Zero-range trimers of two identical ²³Na bosons and one ⁴He atom

Two identical ²³Na bosons and one ⁴He atom are at rest in the continuum, with orbital angular momentum L = 0. Units are such that ħ²/2m = 4/23 and 1. The ²³Na–⁴He pairs alone have zero-range s-wave forces, which act only while the third particle's wave number q is below Λ = 1. The scattering length is a = −50, −200, −3000, ∞, 5000, 100 or 40. Enclose the trimers' energies E = −B.

Bounds and ranges are rounded outwards (lower ends down, upper ends up), with λ rounded up. Percentage excesses and successive ratios come from the printed bounds.

Counting levels. Below the dimer threshold, the number of levels under −B equals the number of eigenvalues above 1 of the Skorniakov–Ter-Martirosian kernel K(q, q′) on 0 < q < Λ (Birman–Schwinger). With k = ħ²/2m, a pair ij and its spectator l have kinetic energy κp² + νq², where κ = kᵢ + kⱼ and ν = kₗ + kᵢkⱼ/κ, and d(q) is the pair's inverse scattering amplitude. Passing a particle k from a pair κ to a pair κ′ contributes w/(π sin φ) times the Legendre function Q₀(z) = artanh(1/z), where sin φ = k/√(κκ′) and w counts the exchanges:
²³Na–⁴He has κ = 27/23 and ν ≈ 0.3221, so d(q) = √(0.2743q² + (23/27)B) − 1/a;
w = 1 and sin φ ≈ 0.8519 give K ≈ 0.3737 Q₀[((27/23)q² + (27/23)q′² + B)/(2qq′)]/√(d(q) d(q′)).
These decimals are rounded, and everything is calculated from the unrounded κ, ν and sin φ.

Scale invariance. At B = 1/a = 0 and without the cut-off, K multiplies q^(is − 1/2) by 2w sinh(φs)/[s sin 2φ cosh(πs/2)]. At s = 0 and φ ≈ 1.0195 this becomes 2wφ/sin 2φ, which is at most λ = 2.285. It falls to 1 at s₀ ∈ [1.06612, 1.06613], so when every a is infinite there is an Efimov tower, with energy ratios tending to exp(2π/s₀) ≈ 362.7. Since Q₀ is positive and falls as B grows, Schur's test rules out levels below −B if d(q) ≥ λq√(ν/κ) for all q < Λ. Take a = −200. The worst q is Λ, so B ≤ κ(λΛ√(ν/κ) + 1/a)² − νΛ² ≤ 1.35.

Sharper tests. A trace of K² or K⁴ below 1 also excludes levels. For two-sided bounds, K is interpolated at n Gauss points on each of about 7 panels (more at shallower depths). Analyticity bounds the error in the Hilbert–Schmidt norm by a δ ∝ 3⁻ⁿ, and no eigenvalue moves by more. For the lowest level:
test | B ≥ | B ≤ | its excess over the best lower bound | time
Schur's test | – | 1.35 | 8479% | <0.01 s
tr K² < 1 | – | 0.0187 | 19% | 0.04 s
tr K⁴ < 1 | – | 0.015843 | 0.68% | 0.04 s
n = 7, δ ≈ 0.13 | 0.0023 | 0.034 | 116% | 0.1 s
n = 10, δ ≈ 0.0047 | 0.0152 | 0.0163 | 3.6% | 0.07 s
n = 14, δ ≈ 5.8×10⁻⁵ | 0.015730 | 0.015743 | 0.040% | 0.08 s
n = 19, δ ≈ 2.4×10⁻⁷ | 0.01573665 | 0.01573675 | 0.00064% | 0.1 s
At that level K's largest eigenvalues in size are about 1.000, 0.269, 0.084, 0.029 and 0.011; all but the 1 are slack in the traces. As the depth below threshold shrinks, the three highest eigenvalues rise (uncertified; the trace runs over all, unrounded):
depth | first | second | third | tr K²
2 | 0.0568 | 0.00085 | 1.9×10⁻⁵ | 0.003232
0.2 | 0.4007 | 0.0434 | 0.00642 | 0.1625
0.02 | 0.9497 | 0.2411 | 0.0719 | 0.9660
0.002 | 1.338 | 0.5174 | 0.2094 | 2.114
0.0002 | 1.542 | 0.7520 | 0.3640 | 3.126
2×10⁻⁶ | 1.637 | 0.9284 | 0.5296 | 3.991
2×10⁻⁸ | 1.640 | 0.9367 | 0.5425 | 4.057

The spectrum, with n = 19 (14 for the last column) and up to five levels. Depths are measured from the threshold.
a | threshold B | depths of the levels | any other is shallower than
−50 | 0 | [0.01125, 0.01126] | 3×10⁻¹²
−200 | 0 | [0.01573, 0.01574] | 3×10⁻¹²
−3000 | 0 | [0.01722, 0.01723]; [4.069×10⁻⁵, 4.070×10⁻⁵] | 3×10⁻¹²
∞ | 0 | [0.017332, 0.017333]; [4.6551×10⁻⁵, 4.6553×10⁻⁵]; [1.2835×10⁻⁷, 1.2836×10⁻⁷]; [3.5390×10⁻¹⁰, 3.5394×10⁻¹⁰] | 3×10⁻¹²
5000 | 4.696×10⁻⁸ | [0.01739, 0.01740]; [5.014×10⁻⁵, 5.015×10⁻⁵]; [3.171×10⁻⁷, 3.172×10⁻⁷]; [4.961×10⁻⁹, 4.963×10⁻⁹] | 5×10⁻¹²
100 | 0.0001174 | [0.02055, 0.02056]; [0.0002174, 0.0002175]; [2.426×10⁻⁷, 2.427×10⁻⁷] | 1×10⁻⁸
40 | 0.0007337 | [0.02531, 0.02532]; [0.0004112, 0.0004113] | 7×10⁻⁸
At a = ∞ successive ratios lie in [372.3, 372.4], [362.6, 362.8] and [362.6, 362.8], against the limit of about 362.7. At a = −50, −200 and −3000 the trimer is Borromean, as no pair binds.